Ground state of 5 logarithmic charges on the interval (−1, 2) beside 3 fixed charges

5 classical unit charges move on the interval (−1, 2), with the pair energy −ln|x − x′|. Each also has the energy U(x) = −(3/2) ln|x + 1| − 2 ln|x| − 5 ln|x − 2|, from a charge 3/2 fixed at −1, a charge 2 fixed at 0 and a charge 5 fixed at 2. Find the lowest energy E₀, and how many charges lie on each side of 0.

Bounds, including the cost of any other n, are rounded outwards (lower ones down, upper ones up). Gaps come from the printed bounds.

With the order fixed, and the number n of charges left of 0, every term is convex, so the energy lies above its tangent plane and a stationary point is that sector's minimum. Following Stieltjes, let y = Π(x − x_i). The force on x_i from the other mobile charges is y″/(2y′), and must equal U′ = −(3/2)/(x + 1) − 2/x − 5/(x − 2). So (x³ − x² − 2x)y″ + (17x² − 8)y′ vanishes at all 5 zeros of y, and is a multiple of y. The leading power fixes the factor as 105x + λ, with λ still free.

Moving 105xy to the left leaves a tridiagonal eigenvalue problem for λ:
1 ↦ −105x
x ↦ −88x² − 8
x² ↦ −69x³ − 2x² − 20x
x³ ↦ −48x⁴ − 6x³ − 36x²
x⁴ ↦ −25x⁵ − 12x⁴ − 56x³
x⁵ ↦ −20x⁵ − 80x⁴
The leading minors of λ minus this matrix, by the three-term recursion, are
λ
λ² − 840
λ³ + 2λ² − 2600λ − 1680
λ⁴ + 8λ³ − 5072λ² − 17280λ + 2076480
λ⁵ + 20λ⁴ − 7664λ³ − 83520λ² + 8857920λ + 29433600
λ⁶ + 40λ⁵ − 9264λ⁴ − 252800λ³ + 17331520λ² + 241152000λ − 3564288000

The last has 6 real roots. Each gives a y with a different n, as isolating its zeros in interval arithmetic shows, so every sector is covered. Σx and E use the unrounded zeros.
λ | Σx | zeros | n | E, at least
−92.531 | −2.901 | −0.916, −0.782, −0.604, −0.401, −0.198 | 5 | 3.1512
−55.424 | −1.417 | −0.9, −0.739, −0.526, −0.283, 1.031 | 4 | −3.2816
−22.109 | −0.084 | −0.879, −0.681, −0.413, 0.706, 1.183 | 3 | −6.310927
9.495 | 1.18 | −0.847, −0.588, 0.468, 0.869, 1.277 | 2 | −6.2582
42.3 | 2.492 | −0.785, 0.31, 0.633, 0.985, 1.35 | 1 | −3.1034
78.269 | 3.931 | 0.214, 0.465, 0.76, 1.081, 1.411 | 0 | 3.5247
Each sector attains its E, so −6.310927 ≤ E₀ ≤ −6.310926, with n = 3. Any other n costs at least 0.052 more. For n = 3, y ≈ x⁵ + 0.08437x⁴ − 1.649x³ − 0.4534x² + 0.5709x + 0.2066.

Cluster bounds, for comparison. Averaging over all subsets of m charges, E is 20/(m(m − 1)) times the mean energy of a subset in the weaker field tU, with t = (m − 1)/4. The same equation gives a subset's minimum. The last column is the gap per pair, relative to the unit coupling.
m | t | best positions | minimum | factor | lower bound | gap
2 | 1/4 | −0.774, 1.001 | −1.42273 | 10 | −14.228 | 79%
3 | 1/2 | −0.853, −0.455, 1.023 | −2.61811 | 10/3 | −8.728 | 24%
4 | 3/4 | −0.85, −0.54, 0.638, 1.192 | −4.69635 | 5/3 | −7.828 | 15%